Moment hierarchy for a compass-type model on the J₁–J₂ face-centred cubic lattice, K = (−1, −1, −0.5)

Spins 1/2 with Pauli matrices σ = (X, Y, Z) sit on the infinite J₁–J₂ face-centred cubic lattice. Its 3D cell has one site (A), and A(1,0,0) is A shifted by (1,0,0) cells. Each cell's nine bonds form three symmetry classes:
class 1, K₁ = −1: x-bonds A–A(1,0,0), A–A(0,1,0), A–A(0,0,1) (first neighbours, making a connected net)
class 2, K₂ = −1: y-bonds A–A(1,−1,0), A–A(1,0,1), A–A(0,1,1) (first neighbours, making sheets)
class 3, K₃ = −0.5: y-bonds A–A(1,1,1), A–A(1,−1,1), A–A(1,−1,−1) (second neighbours, making separate nets)
H = Σ K σᵞᵢσᵞⱼ counts each bond once. Here γ is the bond's own axis. Bound the ground-state energy per site, e.

Bounds and proved ranges are rounded outwards (lower ends down, upper ends up). Gaps and percentages come from the printed numbers.

Let k₁, k₂, k₃ be the means of ⟨σᵞσᵞ⟩ over each class. Then e = −3k₁ − 3k₂ − 1.5 k₃. Squares give a first bound. Products are symmetrized, so that anticommuting strings cancel, and a string outside H is bounded by ±1.
Call A site 0 and A(1,0,0), A(−1,0,0), A(0,1,0), A(0,−1,0), A(0,0,1), A(0,0,−1), A(1,−1,0), A(−1,1,0), A(1,0,1), A(−1,0,−1), A(0,1,1), A(0,−1,−1), A(1,1,1), A(1,−1,1), A(1,−1,−1), A(−1,1,1), A(−1,1,−1), A(−1,−1,−1) sites 1 to 18, with T₁ = X₀X₁+X₀X₂+X₀X₃+X₀X₄+X₀X₅+X₀X₆, T₂ = Y₀Y₇+Y₀Y₈+Y₀Y₉+Y₀Y₁₀+Y₀Y₁₁+Y₀Y₁₂ and T₃ = Y₀Y₁₃+Y₀Y₁₄+Y₀Y₁₅+Y₀Y₁₆+Y₀Y₁₇+Y₀Y₁₈. For V = −9.8 + 0.9 T₁ + T₂ + 0.4 T₃,
  0 ≤ V² = 96.04 − 17.64 T₁ − 19.6 T₂ − 7.84 T₃ + 0.81 T₁² + 1.8 T₁T₂ + 0.72 T₁T₃ + T₂² + 0.8 T₂T₃ + 0.16 T₃².
On average T₁ = 6k₁, T₂ = 6k₂, T₃ = 6k₃, T₁² ≤ 36, T₁T₂ = 0, T₁T₃ = 0, T₂² ≤ 24 + 12k₂, T₂T₃ ≤ 36 and T₃² ≤ 36, so −105.84 k₁ − 105.6 k₂ − 47.04 k₃ ≥ −183.76.
Multiplying by 0.02834 gives e ≥ −5.20776 + R, with the remainder R = −0.0005 k₁ − 0.0073 k₂ − 0.16689 k₃ (rounded away from zero). Since k₁ ≤ 1, k₂ ≤ 1 and k₃ ≤ 1, R ≥ −0.17469. So e ≥ −5.3825.

Any state bounds e from above. These repeat a unit along the given cell vectors, perhaps with commuting or disjoint gates on top, so that interval arithmetic can evaluate them on the infinite lattice.
optimized unit | repeated by | e ≤
one unentangled spin | (1,0,0) (0,1,0) (0,0,1) | −4.5 + 10⁻⁶
one spin with 9 commuting gates exp(−iθSᶻSᶻ), one a bond, in local axes | (1,0,0) (0,1,0) (0,0,1) | −4.5838
one 16-site cluster | (3,−1,0) (1,−2,1) (0,2,2) | −4.5440
one 16-site cluster joined by four 4-site gates | (3,−1,0) (1,−2,1) (0,2,2) | −4.5625

The matrix ⟨P†Q⟩ over any list of operators is positive semidefinite in every state. A ground state averaged over symmetries keeps its energy, so entries can be equated under translations and 12 point operations, and many vanish or coincide by spin symmetries and time reversal. Optimizing over the remaining entries, or moments, is a semidefinite program, whose dual certificate is verified in interval arithmetic. The list is centred on A, with 1 included, and reach is the sum of an operator's sites' distances from the centre, in bonds. For example, with A, A(1,0,0), A(1,−1,0), A(1,1,1) as sites 0 to 3, the matrix's real part includes
P \ Q | X₀ | X₁ | iZ₀Y₂ | iZ₀Y₃
X₀ | 1 | k₁ | k₂ | k₃
X₁ | k₁ | 1 | 0 | 0
iZ₀Y₂ | k₂ | 0 | 1 | ⟨Y₂Y₃⟩
iZ₀Y₃ | k₃ | 0 | ⟨Y₂Y₃⟩ | 1

rung | operators added (how many) | moments | e ≥ | relative gap to −4.5838 | uncertified k₁, k₂, k₃ | seconds
1 | X, Y, Z to reach 1 (57); H's own bond strings to reach 1 (18) | 33 | −5.2090 | 14% | 0.46, 0.85, 0.85 | <0.1
2 | X, Y, Z to reach 3 (693); H's own bond strings to reach 2 (78) | 559 | −5.1913 | 13% | 0.45, 0.85, 0.86 | 3
3 | other Pauli strings on bonds to reach 1 (144) | 708 | −4.5942 | 0.23% | 0.07, 0.98, 0.98 | 4
4 | other Pauli strings on bonds to reach 2 (624) | 2427 | −4.5939 | 0.22% | 0.07, 0.98, 0.98 | 18

Starting from rung 3's −4.5942, each group of operators is either dropped or extended by one shell, and the extensions' gains were used to choose rung 4:
operators | e ≥ if dropped | next reach (how many) | moments | e ≥ if extended
X, Y, Z | −4.6330 | not run | – | –
H's own bond strings | −4.5942 | 3 (264) | 1608 | −4.5942
other Pauli strings on bonds | −5.1913 | 2 (624) | 2427 | −4.5939
Dropping other Pauli strings on bonds costs most, 0.5971 or 5741% of that rung's gap. Of the extensions that were run, that of other Pauli strings on bonds gains most, 0.0003 or 2.9% of that rung's gap.

Rung 4 raises the −5.3825 worked out above to −4.5939, with a separate certificate that isn't printed. So −4.5939 ≤ e ≤ −4.5838, which is 0.0838 to 0.0939 below the unentangled state's −4.5. Minimizing and maximizing a mean under rung 3 and e ≤ −4.5838 bounds it too.
symmetry-averaged mean | rung 4, uncertified | best trial state | proved range
k₁ | 0.067 | 0.056 | 0.043 to 0.094
k₂ | 0.977 | 0.981 | 0.956 to 0.990
k₃ | 0.976 | 0.981 | 0.954 to 0.990

At other values of K₂, rung 3 and a state with commuting gates, its repeating unit and angles chosen afresh for each row, give these bounds, beside the rung's uncertified means:
K₂ | e ≥ | e ≤ | relative gap | k₁ | k₂ | k₃
−1.75 | −6.8109 | −6.8057 | 0.076% | 0.04 | 0.99 | 0.99
−1.5 | −6.0689 | −6.0627 | 0.10% | 0.05 | 0.99 | 0.99
−1.25 | −5.3295 | −5.3217 | 0.15% | 0.06 | 0.98 | 0.98
−0.75 | −3.8667 | −3.8509 | 0.41% | 0.09 | 0.96 | 0.96
−0.5 | −3.1661 | −3.1267 | 1.3% | 0.23 | 0.82 | 0.82
0 | −3.0352 | −3.0311 | 0.14% | 0.99 | 0.00 | 0.05